The vertical doublet–quartet gap of CrN, by partitioning

CrN has a bond of 1.55 Å, with z pointing from Cr to N. Ĥ is the Coulomb Hamiltonian of 9 electrons (22 more are frozen) in 9 orbitals: 8σ² 3π⁴ 1δ² 9σ¹ of Hartree–Fock (ROHF) in def2-TZVP, and the 3 virtual combinations closest to the MINAO space. Its rounded integrals define a finite-basis problem, not the continuum one. Energies are in mEh, with totals counted from E(ROHF) = −1097.562 Eh. The spin-averaged Fock levels are 8σ −445 (51% on Cr), 3π −403 (73% on N), 1δ −141 (100% on Cr), 9σ −123 (91% on Cr), 4π 202 (73% on Cr) and 10σ 226 (55% on N). Percentages are uncertified weights of orbitals on atoms and, below, of vectors in excitations i → a of the ROHF determinant (only the largest are listed). The active orbitals are then relaxed to minimize the mean energy of the two states below (CASSCF), and keep their names.

Bound G = E(quartet) − E(doublet) between the lowest states of each spin in these orbitals (labels in C₂v), from growing sets of perturbatively selected configurations. Bounds are rounded outwards. Widths are taken from the printed bounds; other table entries, intermediate steps and diagnostics use unrounded values.

As an exception, the bounds on G come from the printed bounds on the two energies. The Ritz bound U is rounded up.

Each set starts from the heaviest configuration in its spin's lowest state, as found by an untimed diagonalization. The kept configurations give a Ritz bound U, with residual r. Replacing Ĥ's block among the others by anything smaller gives a lower bound, as a small Schur complement. Two choices are a flat floor q, and a scaled diagonal U + κ(D − U), with D each configuration's mean energy. The best q and κ are found from that whole block, and proved by Cholesky factorizations. For small r, the scaled bound is usually about U − e₂/κ, where e₂ = Σr²/(D − U) is the second-order correction.

The doublet (2196 ²A₂ states) starts from ROHF's occupations. Left outside is a state that is 61% 1δ → 9σ, too low for a useful κ. 
kept | ms | U | ‖r‖ | q | flat bound | e₂ | κ | scaled bound | state that limits κ
2 | 1300 | 51.0 | 570 | −101 | −599.8 | – | – | – | 61% 1δ → 9σ
16 | 1700 | −23.9 | 402 | −101 | −595.4 | – | – | – | 61% 1δ → 9σ
35 | 1900 | −79.7 | 331 | −101 | −669.5 | – | – | – | 61% 1δ → 9σ
125 | 2600 | −177.1 | 191 | −100 | −996.7 | 25.6 | 0.13 | −876.6 | 56% 1δ → 9σ
376 | 2300 | −203.3 | 61.6 | −97 | −736.4 | 2.28 | 0.18 | −604.2 | 56% 1δ → 9σ
1000 | 5100 | −205.6 | 14.6 | 19 | −842.4 | 0.140 | 0.37 | −595.7 | 41% 9σ → 1δ
With 376 kept, the scaled bound is 400 under the uncertified −205.767, and the flat one 530. Plain U − e₂ is no bound: with 125 kept it gives −202.7, above that −205.767. The estimate e₂/κ = 0.38 fails in the last row, whose scaled bound is 390 below U.

The quartet (1472 ⁴A₂ states) starts from ROHF's occupations. Left outside is a state that is 50% 3π → 4π, too low for a useful κ. With a residual norm of 568.19 and q = −68, the flat bound is −22.91 − √(45.09² + 568.19²) ≈ −592.9.
kept | ms | U | ‖r‖ | q | flat bound | e₂ | κ | scaled bound | state that limits κ
1 | 470 | 22.2 | 568 | −68 | −592.9 | – | – | – | 50% 3π → 4π
15 | 460 | −52.7 | 400 | −57 | −573.2 | – | – | – | 40% 3π → 4π
29 | 1000 | −94.7 | 329 | −45 | −575.3 | 145 | 0.11 | −521.2 | 45% 8σ → 9σ
130 | 940 | −198.5 | 226 | −22 | −751.0 | 33.3 | 0.29 | −550.5 | 35% 1δ → 10σ
271 | 1000 | −224.6 | 126 | −22 | −710.8 | 7.55 | 0.32 | −400.7 | 34% 1δ → 10σ
665 | 2000 | −231.5 | 15.2 | 55 | −672.2 | 0.154 | 0.41 | −415.6 | 27% 8σ 3π² → 1δ² 9σ
With 271 kept, the scaled bound is 170 under the uncertified −231.717, and the flat one 480. The estimate e₂/κ = 0.38 fails in the last row, whose scaled bound is 180 below U. Ignoring the signs outside the kept 271, as Gershgorin's discs do, would cut κ from 0.32 to −1.52.

Factorizations show that no other symmetry of either spin in this space falls below its bound. Row by row, with the better lower bound, G lies in [−643.9, 622.0], [−549.3, 542.7], [−441.5, 574.8], [−373.4, 678.1], [−197.4, 379.6] and [−210.0, 364.2]. The last is [−6, 10] eV, with a width of 2210% of the uncertified |G| = 25.95 mEh. The order of the two spins is not decided.

Varying Cr–N, with new orbitals and about 45% kept:
Cr–N | doublet | energy | quartet | energy | G
1.40 Å | ²A₂, 83% ROHF's occupations | [−473.6, −181.4] | ⁴A₂, 83% ROHF's occupations | [−236.8, −204.2] | [−55.4, 269.4]
1.55 Å | ²A₂, 69% ROHF's occupations | [−595.7, −205.6] | ⁴A₂, 70% ROHF's occupations | [−415.6, −231.5] | [−210.0, 364.2]
1.70 Å | ²A₂, 37% ROHF's occupations | [−433.5, −190.5] | ⁴A₂, 34% ROHF's occupations | [−504.2, −220.3] | [−313.7, 213.2]
1.90 Å | ²A₂, 38% 8σ 3π → 10σ 4π | [−397.0, −158.5] | ⁴A₂, 34% 8σ 3π → 10σ 4π | [−315.9, −193.8] | [−157.4, 203.2]